Barta and Temple with polynomials for a quadratic-plus-quartic potential in a disc

(a) A particle in the unit disc, with ψ = 0 on the boundary, has H = −∇² + V with V = 30r⁴ − 2r² (ħ²/2m = 1). E₀ is its lowest energy. Enclose E₀.
(b) As in (a), with V = 30r⁴ − 20r².

Bounds are rounded outwards (lower ones down, upper ones up), the second level without V is rounded down, and energy variances are rounded up. Gaps and percentages come from the rounded numbers as printed.

(a) The ground state has no node, so work among radial states. Here ∇²ψ = ψ″ + ψ′/r, with weight r.

If ψ > 0 inside, Barta's inequality gives E₀ ≥ inf U, where U = Hψ/ψ.

For ψ = (1 − r²)(1 − r²/3) = 1 − 4r²/3 + r⁴/3, Hψ = 16/3 − 22r²/3 + 98r⁴/3 − 122r⁶/3 + 10r⁸, and
  (3 − r²)(U − 26/5) = 2/5 − 4r²/5 + 92r⁴ − 30r⁶ = (2/5)(r² − 1)² + r⁴(458/5 − 30r²) ≥ 0
so E₀ ≥ 26/5 = 5.2.

For ψ = (1 − r²)(1 − r² + 2r⁴/5) = 1 − 2r² + 7r⁴/5 − 2r⁶/5, Hψ = 8 − 122r²/5 + 242r⁴/5 − 314r⁶/5 + 214r⁸/5 − 12r¹⁰, and
  (5 − 5r² + 2r⁴)(U − 7) = 5 − 47r² + 146r⁴ − 154r⁶ + 60r⁸ = 60(r⁴ − 77r²/60 + 1/4)² + (289/20)(r² − 5/17)² + 41r⁴/15 ≥ 0
so E₀ ≥ 7.

Without V the second level of this sector is j² > 30, with j the second zero of the Bessel function of order 0. As
  V + 1/8 = 1/8 − 2r² + 30r⁴ = 8(r² − 1/8)² + 22r⁴ ≥ 0
H's second level is E₁ ≥ 30 − 1/8 > 29 = ρ. If E₁ ≥ ρ, then (H − E₀)(H − ρ) ≥ 0, so a state of mean energy η < ρ and variance σ² gives Temple's bounds η − σ²/(ρ − η) ≤ E₀ ≤ η.

For ψ = 1 − 3r²/2 + r⁴/2, (H − 8)ψ = −2 + 2r² + 29r⁴ − 46r⁶ + 15r⁸. Averaging over the normalized measure, ⟨rⁿ⟩ = 2/(n + 2). Then
  ‖ψ‖² = ⟨1 − 3r² + 13r⁴/4 − 3r⁶/2 + r⁸/4⟩ = 1 − 3/2 + 13/12 − 3/8 + 1/20 = 31/120
  (ψ, (H − 8)ψ) = ⟨−2 + 5r² + 25r⁴ − 177r⁶/2 + 197r⁸/2 − 91r¹⁰/2 + 15r¹²/2⟩ = −2 + 5/2 + 25/3 − 177/8 + 197/10 − 91/12 + 15/14 = −29/280
  ‖(H − 8)ψ‖² = ⟨4 − 8r² − 112r⁴ + 300r⁶ + 597r⁸ − 2608r¹⁰ + 2986r¹² − 1380r¹⁴ + 225r¹⁶⟩ = 4 − 4 − 112/3 + 75 + 597/5 − 1304/3 + 2986/7 − 345/2 + 25 = 103/70
so η = 8 + (−29/280)/(31/120) = 1649/217 and σ² = (103/70)/(31/120) − (87/217)² < 5.54. Thus E₀ ≥ 1649/217 − 5.54/(29 − 1649/217) > 7.340.

So 7.340 ≤ E₀ ≤ 7.600, a gap of 4.3% of the kinetic energy (6.02). Numerically (uncertified) E₀ ≈ 7.4499. On the same scale the lower bounds 5.200, 7.000 and 7.340 miss it by 37%, 7.5% and 1.8%, and the upper by 2.5%.

(b) For ψ = (1 − r²)(1 − r²/3) = 1 − 4r²/3 + r⁴/3, Hψ = 16/3 − 76r²/3 + 170r⁴/3 − 140r⁶/3 + 10r⁸, and
  (3 − r²)(U − 13/5) = 41/5 − 287r²/5 + 110r⁴ − 30r⁶ = (r² − 3/10)²(91 − 30r²) + (r² − 1/20)² + 3/400 ≥ 0
so E₀ ≥ 13/5 = 2.6.

As
  V + 10/3 = 10/3 − 20r² + 30r⁴ = 30(r² − 1/3)² ≥ 0
H's second level is E₁ ≥ 30 − 10/3 > 26 = ρ.

For ψ = 1 − 4r²/3 + r⁴/3, (H − 4)ψ = 4/3 − 20r² + 166r⁴/3 − 140r⁶/3 + 10r⁸. Averaging over the normalized measure, ⟨rⁿ⟩ = 2/(n + 2). Then
  ‖ψ‖² = ⟨1 − 8r²/3 + 22r⁴/9 − 8r⁶/9 + r⁸/9⟩ = 1 − 4/3 + 22/27 − 2/9 + 1/45 = 38/135
  (ψ, (H − 4)ψ) = ⟨4/3 − 196r²/9 + 742r⁴/9 − 1144r⁶/9 + 272r⁸/3 − 260r¹⁰/9 + 10r¹²/3⟩ = 4/3 − 98/9 + 742/27 − 286/9 + 272/15 − 130/27 + 10/21 = −2/35
  ‖(H − 4)ψ‖² = ⟨16/9 − 160r²/3 + 4928r⁴/9 − 21040r⁶/9 + 44596r⁸/9 − 50080r¹⁰/9 + 29560r¹²/9 − 2800r¹⁴/3 + 100r¹⁶⟩ = 16/9 − 80/3 + 4928/27 − 5260/9 + 44596/45 − 25040/27 + 29560/63 − 350/3 + 100/9 = 142/315
so η = 4 + (−2/35)/(38/135) = 505/133 and σ² = (142/315)/(38/135) − (27/133)² < 1.57. Thus E₀ ≥ 505/133 − 1.57/(26 − 505/133) > 3.726.

So 3.726 ≤ E₀ ≤ 3.797, a gap of 1.2% of the kinetic energy (5.81). Numerically (uncertified) E₀ ≈ 3.7774. On the same scale the lower bounds 2.600 and 3.726 miss it by 20% and 0.88%, and the upper by 0.34%.